Ground-state energy of soft matter in 7 dimensions with the double-Gaussian potential exp(−r²) − 0.5 exp(−2r²)

Identical classical particles lie in 7 dimensions at mean density 1, with the pair energy v(r) = exp(−r²) − 0.5 exp(−2r²). They may coincide. Bound e₀, the infimum of the energy per particle e over all periodic configurations, with any cell and any number of particles in it.

Bounds are rounded outwards (lower ones down, upper ones up). Unless stated otherwise, gaps come from the printed bounds, and shares of the gap are rounded so that they add up.

Poisson summation gives, for any smooth and rapidly falling radial h,
e = [ĥ(0) − h(0)]/2 + ½ Σ n (v − h)(r) + ½ Σ m ĥ(k),
where n is the mean number of partners at distance r, m ≥ 0 is the Bragg intensity at |k| > 0 (1 for each reciprocal vector of a lattice), and transforms use exp(−2πik·x). The first term is Cohn and Kumar's bound if h ≤ v and ĥ ≥ 0. Numerically v̂(0) = 52.528, and v̂ dips to −0.027 at k = 0.88, so h = v isn't allowed. The E₇* crystal has its first Bragg shell at 1.346, and putting that at the dip would take (1.346/0.88)⁷ = 20 particles per site.

The best trial crystal from a wider scan, and four of its rivals, with each pair on a site costing v(0) = 0.5. Both v and e use the unrounded r, and e covers all shells, with the tail bounded.
crystal | per site | first three r (n) on other sites | v(r) | e, at most
D₇⁺ | 29 | 2.14 (1856), 2.288 (2436), 3.133 (12992) | 0.0102, 0.00532, 5.47×10⁻⁵ | 23.544
D₇⁺ | 28 | 2.129 (1792), 2.276 (2352), 3.117 (12544) | 0.0107, 0.00560, 6.03×10⁻⁵ | 23.544
D₇⁺ | 30 | 2.15 (1920), 2.299 (2520), 3.148 (13440) | 0.00976, 0.00505, 4.97×10⁻⁵ | 23.549
D₇⁺ | 27 | 2.118 (1728), 2.265 (2268), 3.101 (12096) | 0.0112, 0.00591, 6.67×10⁻⁵ | 23.551
D₇⁺ | 31 | 2.161 (1984), 2.31 (2604), 3.163 (13888) | 0.00935, 0.00481, 4.53×10⁻⁵ | 23.560

A certificate of degree 3. With x = 0.4πr² and y = πk²/0.4, the transform takes x, x², x³ times e⁻ˣ to 3.5 − y, 15.75 − 9y + y², 86.625 − 74.25y + 16.5y² − y³ times 0.4^(−7/2) e⁻ʸ. So
h = (0.4996 + 0.1099x + 0.0734x² − 0.002041x³) e⁻ˣ has
ĥ = 0.4^(−7/2) (1.863498375 − 0.61895575y + 0.0397235y² + 0.002041y³) e⁻ʸ.
Interval arithmetic proves h ≤ v and ĥ ≥ 0. It's nearly tight at r = 0 (v = 0.5000, h = 0.4996), r = 2.33 (v = 0.004378, h = 0.004377) and k = 0.84 (ĥ = 6.9×10⁻⁵). With ĥ(0) = 46.038 it gives e₀ ≥ 22.76.

Higher degrees, verified in the same way, with the best of five widths. Gaps are relative to the correlation energy, 2.720, by which the upper bound undercuts the 26.264 of uncorrelated particles. The shells (uncertified) are the first with a weight over 0.001 in the relaxed optimum, the cheapest n, m ≥ 0 that obey Poisson's formula to that degree. No configuration need have them.
degree | x/πr² | r (n) | k (m) | lower bound | gap | seconds (for that width)
3 | 0.4 | 0 (37.5), 2.329 (6080) | 0.836 (201) | 22.788 | 28% | 0.02
7 | 0.4 | 0 (29.6), 2.241 (4762), 3.342 (5.16×10⁴) | 0.844 (155), 1.254 (1633) | 23.341 | 7.5% | 0.05
15 | 0.4 | 0 (28.4), 2.215 (4277), 3.203 (3.15×10⁴) | 0.843 (145), 1.219 (1072) | 23.425 | 4.4% | 0.07
27 | 0.6 | 0 (28.4), 2.213 (4253), 3.194 (3.04×10⁴) | 0.843 (145), 1.216 (1034) | 23.430 | 4.2% | 0.1
Degree 41 gave no better verified bound. So 23.430 ≤ e₀ ≤ 23.544.

The gap, from unrounded values, shell by shell in the best trial state:
shell | n or m | share of gap
r = 0 | 28 | 0.1%
r = 2.14 | 1856 | 23.1%
r = 2.288 | 2436 | 16.1%
k = 0.818 | 64 | 28.0%
k = 0.874 | 84 | 26.4%
k = 1.197 | 448 | 1.4%
Farther shells supply 4.9%.

The last h also proves e₀ ≥ 23.68ρ − 0.25 at every density ρ. If no two particles are closer than r₀, h ≤ v is only needed beyond it, and degree 41 gives e ≥ 23.444 for r₀ = 0.05, e ≥ 23.487 for r₀ = 0.1 and e ≥ 23.648 for r₀ = 0.2. So no configuration that keeps all particles 0.2 apart can reach e₀.